A moment hierarchy for spins 5/2 on a pentagonal icositetrahedron

All 38 sites have spin s = 5/2. H = Σ J Sᵢ·Sⱼ over 60 bonds:
J = 1 on the path 1–2–…–38, 1–23, 1–38, 2–33, 3–22, 4–32, 5–12, 6–22, 7–11, 8–21, 9–19, 10–17, 11–15, 13–32, 14–30, 16–29, 18–28, 19–26, 20–24, 25–38, 27–37, 29–36, 31–35, 34–38
It has 3.7×10²⁹ states and 24 site symmetries. Enclose its ground-state energy E₀.

Bounds are rounded outwards (lower ones down, upper ones up). Gaps and percentages come from the printed bounds.

Luttinger–Tisza. As a matrix, J + diag(μ) ⪰ 0 for μ = 2.34 on {1,3,4,6,7,9,10,12,13,15,16,18,20,21,23,25,26,28,30,31,33,34,36,37}, 2.24 on {2,5,8,14,17,24,27,35} and 2.54 on {11,19,22,29,32,38}. Then H + ½Σ μSᵢ² is a sum of squares, and E₀ ≥ −½Σ μ s(s+1) = −½(24×2.34×8.75 + 8×2.24×8.75 + 6×2.54×8.75) ≥ −390.78. With s² instead, unentangled states have ⟨H⟩ ≥ −279.13.

Or split H into solvable pieces and their symmetry images, and add up the minima. S(A) sums the spins on the sites A:
  0.5 S₁₁·S(7,10,12,15) ≥ −0.5×(5/2)×(10 + 1) = −13.75 [6 images]
  0.5 S₁·S(2,23,38) ≥ −0.5×(5/2)×(15/2 + 1) = −10.625 [24 images]
  0.5 S₂·S(1,3,33) ≥ −0.5×(5/2)×(15/2 + 1) = −10.625 [8 images]
Pairs in several pieces get their full J: 2×0.5 = 1 on 1–2, 1–23, 1–38 (and pairs equivalent by symmetry). So E₀ ≥ −6×13.75 − 24×10.625 − 8×10.625 = −422.5.

Matrix-product states of spin 0 keeping 10, 30, 100 and 300 multiplets (490 s) certify E₀ ≤ −287.09, −300.52, −308.14 and −312.10. From below, minimize ⟨H⟩ over moments that obey ⟨O†O⟩ ≥ 0 for O in a growing span of operators, and two commutator conditions that any ground state meets. Quadratics are Sᵢ·Sⱼ, Sᵢ×Sⱼ and the symmetric traceless tensors SᵢᵃSⱼᵇ (also with i = j). Gaps are relative to the best trial energy, −312.10:
  the identity and the 38 spins, which is Luttinger–Tisza with the best μ (37 moments, <0.1 s): E₀ ≥ −390.69, gap 25%
  + quadratics on the 60 bonds (407 moments, 0.4 s): E₀ ≥ −330.12, gap 5.8%
  + quadratics on 192 pairs within distance 2 (2415 moments, 17 s): E₀ ≥ −329.04, gap 5.4%
  + ⟨[H, Sᵢ·Sⱼ×Sₖ]⟩ = 0 on connected sites (2415 moments, 18 s): no gain at this precision
  + ⟨[O†, [H, O]]⟩ ≥ 0 on bonds (2415 moments, 20 s): no gain at this precision
So −8.659 ≤ E₀/38 ≤ −8.213. Entanglement gains at least −279.13 + 312.1 = 32.97, and the enclosure's width, 16.94, is 51% of that.

The quadratics gain 61.65 in reaching −329.04. That bound falls to −336.54 (12% of the gain lost) without Sᵢ·Sⱼ, falls to −386.17 (93% of the gain lost) without Sᵢ×Sⱼ and barely changes without the tensors.

Uncertified mean ⟨Sᵢ·Sⱼ⟩ in the last relaxation (trial state in brackets), for 228 of the 703 pairs:
  distance 1: −5.67 (−5.39) on 24 pairs like 1–2, −6.29 (−6.46) on 12 pairs like 1–23, −4.89 (−4.39) on 24 pairs like 1–38
  distance 2: 2.36 (2.25) on 24 pairs like 1–3, 2.14 (2.32) on 24 pairs like 1–22, 3.42 (4.04) on 24 pairs like 1–24, −0.09 (−0.99) on 24 pairs like 1–25
  distance 3: −2.54 (−2.86) on 24 pairs like 1–4
  distance 4: 3.68 (3.83) on 24 pairs like 1–5
  distance 5: 1.32 (1.94) on 24 pairs like 1–9
The pieces' gap of 35% arises as the trial state's unrounded correlations give 0.5 S₁₁·S(7,10,12,15) ≈ −8.8 against −13.75, 0.5 S₁·S(2,23,38) ≈ −8.1 against −10.625 and 0.5 S₂·S(1,3,33) ≈ −8.1 against −10.625.

With ⟨H⟩ at most the trial energy, quadratics and commutators certify that in any ground state ⟨Sᵢ·Sⱼ⟩, averaged over the 24 pairs like 1–38, is in [−6.28, −3.16], out of [−8.75, 6.25]. Likewise S(S+1) ≤ 278.6, so the total spin is at most 16.